Proving the ground-state spin of a seven-site cluster with 10 bonds as the repulsion varies

The seven sites have one orbital each, and the 10 bonds are 1–2–3–4–5, 6–7, 1–3, 1–5, 2–5, 4–6 and 4–7. The Hamiltonian is H = −t Σ hᵢⱼ + U Σ nᵢ↑nᵢ↓, where hᵢⱼ = Σσ (c†ᵢσ cⱼσ + h.c.) hops along a bond. Here t = −1, so energies are in units of |t|.

E(S) is the finite model's lowest energy with six electrons and total spin S. Which spin is lowest at each point of 2 ≤ U ≤ 16?

Lower bounds are rounded down (after a tiny safety margin that can shift even round values), intervals where the spin is proved are rounded inwards, and those that contain a crossing outwards. Percentages come from the printed intervals.

The one-electron levels are −2.343, −1 (twice), −0.471, 0, 1.814 and 3, so six free electrons close a shell below a gap of 0.529. Values on a grid prove nothing in between, but each E is a minimum of functions linear in U, and so is concave. It therefore lies above the chord through any two lower bounds, between their points, and below the straight line ⟨H(U)⟩ of any one trial state, whose slope is that state's number of doubly occupied sites. The lower bounds below come from verified Cholesky factorizations (the numbers of multiplets are 490 for S = 0, 588 for S = 1 and 140 for S = 2; 1.1 s in all), and the lines from the lowest state at each point, rounded upwards.

U | E(0) ≥ | line above E(0) | E(1) ≥ | line above E(1) | E(2) ≥ | line above E(2) | other spins ≥
2 | −6.3467 | −8.1861 + 0.9198U | −6.1773 | −7.7676 + 0.7953U | −5.8694 | −6.9729 + 0.5519U | −3.0001
3 | −5.5329 | −7.6754 + 0.7143U | −5.4797 | −7.2913 + 0.6039U | −5.3671 | −6.726 + 0.453U | −3.0001
4 | −4.9197 | −6.5168 + 0.3994U | −4.9952 | −6.3608 + 0.3415U | −4.9612 | −6.4041 + 0.3608U | −3.0001
6 | −4.2806 | −5.8039 + 0.2539U | −4.4380 | −5.7872 + 0.2249U | −4.3899 | −5.7194 + 0.2217U | −3.0001
8 | −3.8898 | −5.0509 + 0.1452U | −4.0667 | −5.2821 + 0.152U | −4.0360 | −5.1558 + 0.14U | −3.0001
10 | −3.6482 | −4.6517 + 0.1004U | −3.8134 | −4.8593 + 0.1047U | −3.8067 | −4.7419 + 0.0936U | −3.0001
11 | −3.5557 | −4.4922 + 0.0852U | −3.7179 | −4.6735 + 0.0869U | −3.7212 | −4.5796 + 0.0781U | −3.0001
12 | −3.4769 | −4.3533 + 0.0731U | −3.6386 | −4.5033 + 0.0721U | −3.6495 | −4.4403 + 0.066U | −3.0001
14 | −3.3660 | −3.9715 + 0.0433U | −3.5183 | −4.2158 + 0.0499U | −3.5363 | −4.2154 + 0.0486U | −3.0001
16 | −3.2907 | −3.8148 + 0.0328U | −3.4339 | −4.0035 + 0.0357U | −3.4516 | −4.0428 + 0.037U | −3.0001

The lines above E(2) from U = 14 and 16 meet at U ≈ 14.879, at a height of −3.4923. The nearest rival chord, under E(1), is at −3.4812 there and clears both ends too, so S = 2 on that whole interval. Between U = 3 and 4, the chord under E(1) minus the line −7.6754 + 0.7143U above E(0) goes from 0.0528 to −0.1770, which gives S = 0 from 3 up to 3.22. Between U = 8 and 10, the chord under E(2) minus the line −5.2821 + 0.152U above E(1) goes from 0.0301 to −0.0446, which gives S = 1 from 8 up to 8.80. Between U = 11 and 10, the chord under E(1) minus the line −4.5796 + 0.0781U above E(2) goes from 0.0026 to −0.0148, which gives S = 2 from 11 down to 10.86. The points were chosen one at a time, each near the middle of a long stretch that was still open. Using every interval's chords and the lines from its two ends, they decide this much:

point added | proved | share of the range left open
2 and 16 | S = 0 on (2, 2.23); S = 2 on (15.9, 16) | 98%
8 | S = 0 on (2, 2.29); S = 1 on (7.81, 8.38); S = 2 on (15.6, 16) | 91%
12 | S = 0 on (2, 2.29); S = 1 on (7.81, 8.54); S = 2 on (11.77, 12.65) and (14.81, 16) | 78%
4 | S = 0 on (2, 2.51); S = 1 on (3.8, 4.3) and (7.63, 8.54); S = 2 on (11.77, 12.65) and (14.81, 16) | 72%
6 | S = 0 on (2, 2.51); S = 1 on (3.8, 4.6) and (5.22, 8.54); S = 2 on (11.77, 12.65) and (14.81, 16) | 52%
10 | S = 0 on (2, 2.51); S = 1 on (3.8, 4.6), (5.22, 8.8) and (9.44, 10.21); S = 2 on (11.55, 12.65) and (14.81, 16) | 43%
14 | S = 0 on (2, 2.51); S = 1 on (3.8, 4.6), (5.22, 8.8) and (9.44, 10.21); S = 2 on (11.55, 16) | 28%
11 | S = 0 on (2, 2.51); S = 1 on (3.8, 4.6), (5.22, 8.8) and (9.44, 10.29); S = 2 on (10.86, 16) | 22%
3 | S = 0 on (2, 3.22); S = 1 on (3.73, 4.6), (5.22, 8.8) and (9.44, 10.29); S = 2 on (10.86, 16) | 17%

The singlet and the triplet cross somewhere in 3.22 ≤ U ≤ 3.73. At U = 3 their lines' slopes are 0.7143 and 0.6039, so raising U favours the triplet. The triplet and the quintet cross somewhere in 10.29 ≤ U ≤ 10.86. At U = 11 their lines' slopes are 0.0869 and 0.0781, so raising U favours the quintet.